Bounds from concavity in the Kondo lattice model on the two-leg ladder at n = 1

Spin-½ electrons move on an infinite one-dimensional lattice with sites A and B in each cell. Each site i also has a localized spin ½, labelled i′. Each cell's bonds, with the far end's cell offset in brackets, are of two types:
  α (legs): A–A(1), B–B(1), with t = 1
  β (rungs): A–B, with t = 2
Each site has three bonds.

  H = −Σ_bonds t T_ij + Σ_sites J_K S_i·S_i′,

with T_ij = Σ_σ (c†_iσ c_jσ + h.c.) and S_i the spin at i. Here J_K = −8. There is n = 1 electron per site, and e is the ground-state energy per site. What do energy bounds at other values of J_K prove about w = ⟨∂H/∂J_K⟩ per site, in any ground state at J_K = −8?

Bounds on e and w are rounded outwards (lower ones down, upper ones up), and a tiny safety margin can shift even round values. Gaps come from the printed numbers.

Here w = ⟨S_i·S_i′⟩, averaged over equivalent terms. The ground state at J_K = −8 is a trial state at any other J_K, so e(J_K) ≤ e(−8) + (J_K + 8)w. A lower bound at a larger J_K therefore limits w from below, and one at a smaller J_K from above.

Lower bounds come from Anderson's argument. In a symmetry-averaged state equivalent terms have equal means, so one cell of H has the same mean as any cluster operator h with the same total coefficient for each type of term. That mean is at least the lowest level of h over all particle numbers. All sites are equivalent. The coefficients are optimized on the sites A0 B0 A1, and then on A0 B0 A1 B1 A2, there with T_ij and S_i·S_j allowed on further pairs, in 10 s a point. Sites are named by position, so B1 is site B of cell 1. Upper bounds are from matrix-product states of bond dimension up to 56. The gap between the two is given relative to the energy that the upper bound gains over uncorrelated sites, filled at random so as to minimize just the on-site terms.

At J_K = −8, with sites numbered from 1 as listed, the coefficients on three sites round to
  h = −2 T_13 − 2 T_12 − 16 S_1·S_1′.
With 0, 1, 2, … electrons the lowest levels are about 0.00, −5.46, −7.423, −7.423, −7.423, −5.46, 0.00. The proved minimum gives e ≥ −7.4231/2 ≥ −3.712.

At J_K = −16, the coefficients on three sites round to
  h = −2 T_13 − 2 T_12 − 29.67 S_1·S_1′ − 1.17 S_2·S_2′ − 1.16 S_3·S_3′.
The levels are about 0.00, −8.40, −10.09, −10.349, −10.09, −8.40, 0.00. The proved minimum gives e ≥ −10.3495/2 ≥ −5.175.

The table's other lower bounds, including all those on 5 sites, come from separate certificates that are not shown. Unless stated otherwise, what follows uses the better lower bound in each row.
J_K | lower bound, 3 sites | lower bound, 5 sites | upper bound | uncorrelated sites | gap
−32 | −8.660 | −8.463 | – | – | –
−24 | −6.856 | −6.597 | – | – | –
−16 | −5.175 | −4.816 | −4.744 | −4.000 | 9.7%
−12 | −4.408 | −3.982 | – | – | –
−8 | −3.712 | −3.209 | −3.109 | −2.000 | 9.0%
−6 | −3.405 | −2.854 | – | – | –
−4 | −3.136 | −2.529 | −2.428 | −1.000 | 7.1%
−2 | −2.926 | −2.240 | – | – | –
0 | −2.829 | −2.001 | – | – | –

The chords from J_K = −8 are:
  to −32: w ≤ (−3.109 + 8.463)/24 ≤ 0.224
  to −24: w ≤ (−3.109 + 6.597)/16 ≤ 0.218
  to −16: w ≤ (−3.109 + 4.816)/8 ≤ 0.214
  to −12: w ≤ (−3.109 + 3.982)/4 ≤ 0.219
  to −6: w ≥ (−2.854 + 3.109)/2 ≥ 0.127
  to −4: w ≥ (−2.529 + 3.109)/4 ≥ 0.145
  to −2: w ≥ (−2.240 + 3.109)/6 ≥ 0.144
  to 0: w ≥ (−2.001 + 3.109)/8 ≥ 0.138
So 0.145 ≤ w ≤ 0.214, from J_K = −4 and −16. The trial state has 0.186 (uncertified). With three sites the range is 0.035 to 0.232. The short chord to −6 is not the best, and over so small a step the gap 0.1 amounts to 0.050 in w.

At J_K = −16 the best chords go to −8 and −24: w ≥ (−3.209 + 4.744)/8 ≥ 0.191 and w ≤ (−4.744 + 6.597)/8 ≤ 0.232, against 0.218 in the trial state.
At J_K = −4 the best chords go to 0 and −12: w ≥ (−2.001 + 2.428)/4 ≥ 0.106 and w ≤ (−2.428 + 3.982)/8 ≤ 0.195, against 0.150 in the trial state.
These two ranges overlap, so they do not prove that w changes at all. Concavity also fills in the table: e(−7) is at least the average of −3.209 and −2.854, so at least −3.032, and at most −3.109 + 1 × (0.214) ≤ −2.895.